Seven quantum particles joined as a network of 8 bonds: bounds from springs

Seven distinguishable particles of mass 1, except that number 2 has mass 10, move in the two-dimensional continuum at zero total momentum. They are bonded along 16, 17, 23, 26, 27, 34, 45, 67, and H = Σpᵢ²/2mᵢ + Σ_bonds v(r), with ħ = 1. Bound the ground-state energy E for v = −1/r and v = r⁶.

Bounds are rounded outwards (lower ones down, upper ones up), and the constants in their formulas in the safe direction; error margins can move even an exact value by one in its last digit. Percentages come from the printed numbers.

If the kinetic energy is at least Σap², with each p conjugate to its bond, then E is at least the sum of the lowest levels e(a) of ap² + v. The naive split divides each particle's 1/2m equally among its bonds. Any springs kr²/2 on the bonds give a split that wastes nothing: if their ground state has ⟨r²⟩ = D on a bond, then a = kD²/2 and p = Σₗ⟨rₗ·r⟩pₗ/⟨r²⟩ (optimized Hall–Post). In the tables D, a and e are rounded down in turn, and sums count each bond of a row. For k = 1 the normal modes' z = ω² solve (z − 4)(10z⁵ − 93z⁴ + 304z³ − 413z² + 218z − 32) = 0, and are 0.2337, 0.7630, 1.598, 3.257, 3.449, 4, so Σω = ΣD ≈ 8.283.
bonds | naive a | D | a
16, 17 | 1/4 + 1/6 = 5/12 | 1.09624 | 0.60087
23 | 1/60 + 1/4 = 4/15 | 0.93145 | 0.43379
26, 27 | 1/60 + 1/6 = 11/60 | 0.76432 | 0.29209
34 | 1/4 + 1/4 = 1/2 | 1.27452 | 0.81220
45 | 1/4 + 1/2 = 3/4 | 1.35558 | 0.91879
67 | 1/6 + 1/6 = 1/3 | 0.99999 | 0.49999

For v = −1/r, scaling gives e(a) = −1/a. The best springs obey k ∝ 1/D^(3/2), solved by iteration (0.06 s) and rounded.
bond | naive e | e at k = 1 | tuned k | D | a | e
16 (×2) | −2.400 | −1.665 | 0.34 | 1.7446 | 0.5174 | −1.933
23 | −3.750 | −2.306 | 0.4 | 1.5625 | 0.4882 | −2.049
26 (×2) | −5.455 | −3.424 | 1 | 0.8490 | 0.3604 | −2.775
34 | −2.000 | −1.232 | 0.12 | 3.5236 | 0.7449 | −1.343
45 | −1.334 | −1.089 | 0.069 | 5.0507 | 0.8800 | −1.137
67 | −3.000 | −2.001 | 0.54 | 1.2856 | 0.4462 | −2.242
Summing over bonds gives E ≥ −25.794 (naive), −16.806 (k = 1) and −16.187 (tuned k). Parabolas α + 2.64 kr²/2 that touch v lie above it, so envelope theory gives Σα + Σω ≤ −12.128 + 4.975 × √2.64, and E ≤ −4.044. A Gaussian with variances sD has ⟨H⟩ ≤ 1.2438/s − 7.9514/√s, so E ≤ −12.707 at s = 0.0979. Write it as exp(−ρ²/4s). Any function of this hyperradius ρ sees at most −0.41460∇² − 25.780/ρ in 12 dimensions, the operator that reproduces those terms, so E ≤ −13.248.
Thus −16.187 ≤ E ≤ −13.248. Relative to the best upper bound, the three splits fall short by 95%, 27% and 22%, and the envelope misses by 69%. Tuning the springs closes 17% of the gap left at k = 1.

For v = r⁶, scaling gives e(a) ≥ 2.60938 a^(3/4). The best springs obey k ∝ D², solved by iteration (0.06 s) and rounded.
bond | naive e | e at k = 1 | tuned k | D | a | e
16 (×2) | 1.353 | 1.7808 | 0.82 | 1.23509 | 0.62543 | 1.8351
23 | 0.968 | 1.3947 | 0.67 | 1.11348 | 0.41534 | 1.3500
26 (×2) | 0.731 | 1.0367 | 0.53 | 0.99366 | 0.26165 | 0.9546
34 | 1.551 | 2.2324 | 0.95 | 1.32364 | 0.83221 | 2.2735
45 | 2.102 | 2.4487 | 1 | 1.35882 | 0.92319 | 2.4575
67 | 1.144 | 1.5515 | 0.76 | 1.18056 | 0.52961 | 1.6199
Summing over bonds gives E ≥ 9.933 (naive), 13.2623 (k = 1) and 13.2803 (tuned k). Parabolas α + 3.33 kr²/2 that touch v lie below it, so envelope theory gives Σα + Σω ≥ −4.461 + 7.338 × √3.33, and E ≥ 8.929. A Gaussian with variances sD has ⟨H⟩ ≤ 1.8346/s + 652.06 s³, so E ≤ 13.979 at s = 0.175. Functions of its hyperradius see at most −0.61154∇² + 0.24259 ρ⁶ in 12 dimensions, so E ≤ 13.743.
Thus 13.2803 ≤ E ≤ 13.743. Relative to the best upper bound, the three splits fall short by 28%, 3.5% and 3.4%, and the envelope misses by 35%. Tuning the springs closes 4% of the gap left at k = 1.